Is there a gap in a qubit chain with the moves 0010 ↔ 0100, 0111 ↔ 1011 and 1101 ↔ 1110?

Each site of an infinite chain has the states |0⟩, |1⟩, and H = Σhᵢ, where hᵢ acts on 4 consecutive sites as P₁ + P₂ + P₃ + 2P₄, with orthogonal projectors on
P₁: |0010⟩ − 3|0100⟩
P₂: |0111⟩ − 2|1011⟩
P₃: |1101⟩ − 2|1110⟩
P₄: the span of |0101⟩, |1100⟩
Bound Δ, the infimum of the positive spectrum over all finite defects and domain walls between zero-energy states.

All bounds are rounded outwards (lower ones down, upper ones up). The percentage width comes from the printed bounds, as does the percentage after “at least”, which is rounded down.

The moves conserve the count N(1). Up to period 3, the repeating patterns on which no term acts are 0 and 1.

Upper bounds. H maps a finite defect in such patterns only to other shapes and positions of it, and any positive level among these is at least Δ (z is the Bloch phase per step, tried at ±1). A search of hundreds of defects for low levels gave these examples:
- …000 1 000… only hops, in steps of 1. On it 10H = 10 − 3z − 3z⁻¹. At z = 1 this is 2/5.
- …000 111… reaches more than 1000 shapes. Keeping 3, 10, 40, 200, 1000 of them, always adding the narrowest neighbour (widths up to 3, 5, 7, 9, 12), and minimizing ⟨H²⟩/⟨H⟩, which ignores zero modes, gives Δ ≤ 0.167, 0.1429, 0.13911, 0.139000, 0.138993.

On 5 sites, h₁+h₂ splits the strings on which it acts into connected classes. Those with the lowest nonzero levels are:
00010 00100 01000: [[1,−3,0], [−3,10,−3], [0,−3,9]]/10, eigenvalues 0, 7/10, 13/10
00101 01001: [[21,−3], [−3,9]]/10, characteristic polynomial 5x² − 15x + 9, eigenvalues (15 − 3√5)/10, (15 + 3√5)/10
00111 01011 (and 1 more with this spectrum): [[1,−2], [−2,14]]/5, characteristic polynomial 5x² − 15x + 2, eigenvalues (15 − √185)/10, (15 + √185)/10
01101 01110 10110: [[1,−2,0], [−2,5,−2], [0,−2,4]]/5, eigenvalues 0, 3/5, 7/5
01111 10111 11011 11101 11110: [[1,−2,0,0,0], [−2,5,−2,0,0], [0,−2,5,−2,0], [0,0,−2,5,−2], [0,0,0,−2,4]]/5, characteristic polynomial x(25x² − 40x + 11)(25x² − 60x + 31), eigenvalues 0, (4 − √5)/5, (6 − √5)/5, (4 + √5)/5, (6 + √5)/5

On 7 sites, h₁+h₂+h₃+h₄ has these lowest classes:
0000111 0001011 0010011 0100011: [[2,−4,0,0], [−4,29,−3,0], [0,−3,10,−3], [0,0,−3,9]]/10, characteristic polynomial 500x⁴ − 2500x³ + 3515x² − 1605x + 162, eigenvalues 0.139, 0.631, 1.23, 3.00
0001101 0001110 0010110 0100110: [[2,−4,0,0], [−4,10,−4,0], [0,−4,29,−3], [0,0,−3,9]]/10, characteristic polynomial 125x⁴ − 625x³ + 870x² − 375x + 9, eigenvalues 0.0255, 0.846, 1.11, 3.02
the 19 strings connected to 0001111: eigenvalues 0.139, 0.447, 0.480, 0.906, …
0011010 0011100 0101100: [[1,−2,0], [−2,15,−2], [0,−2,24]]/5, characteristic polynomial 25x³ − 200x² + 391x − 52, eigenvalues 0.143, 2.97, 4.89
the 18 strings connected to 0011111: eigenvalues 0.138, 0.142, 0.352, 0.590, …
1000111 1001011 1010011: [[2,−4,0], [−4,29,−3], [0,−3,9]]/10, characteristic polynomial (x − 3)(25x² − 25x + 3), eigenvalues (5 − √13)/10, (5 + √13)/10, 3
1001101 1001110 1010110: [[1,−2,0], [−2,5,−2], [0,−2,14]]/5, characteristic polynomial 25x³ − 100x² + 81x − 2, eigenvalues 0.0255, 1.09, 2.89

Lower bounds. Let εₘ be the least nonzero level of m consecutive terms with open ends. Terms more than 3 apart commute, so their products are ≥ 0, and ‖h‖ ≤ 2. Squaring the block and adding its translates, as Knabe did, then gives Δ ≥ (mεₘ − 3² × 2)/(m − 3), which no length below makes positive. More flexibly, a semidefinite program makes Σᵢⱼhᵢhⱼ/(m − |i − j|) − γΣhᵢ/m + Y⊗1 − 1⊗Y ≥ 0 on the block, where Y acts on the excited states of m − 1 terms, within each class of strings that they connect. Over all translates Y cancels and only distant products are missing, so H² ≥ γH and Δ ≥ γ.
m | largest matrix | εₘ ≥ | in the class of | unknowns in Y | γ | seconds
4 | 19 | 0.0254 | 0001101 | 132 | 0.1374 | 0.2
5 | 44 | 0.0254 | 00001101 | 536 | 0.138977 | 0.5
6 | 92 | 0.0254 | 000001101 | 2435 | 0.138992 | 4
7 | 201 | 0.0254 | 0000001101 | – | not run | 0.1

What mattered at m = 5. Each version of that inequality is limited by a worst block state (uncertified), whose products at distance 0, 1, … add up to about the best γ, in units of its energy. With Y = 0 it has ≈0, 1, 28, 62, 9% of its energy on successive terms, whereas Y forces equal shares.
version | % of its energy in the leading parts of h | products by distance | γ
Y = 0 | P₂: 62, P₄: 28, P₃: 9, the rest: 1 | 1.280, −1.523, −0.048, ≈0, ≈0 | none
no products beyond distance 3 | P₂: 67, P₄: 33 | 1.326, −1.150, −0.034, −0.003 | 0.13855
full | P₂: 68, P₄: 32 | 1.324, −1.155, −0.027, −0.003, 0.0003 | 0.138977

So 0.138992 ≤ Δ ≤ 0.138993, a width of under 0.001% of the upper bound. The level ε₇ ≤ 0.0255, with ≈0, ≈0, ≈0, ≈0, 26, 63, 11% of its energy on successive terms, lies at least 81% below Δ: the ends put it inside the bulk gap.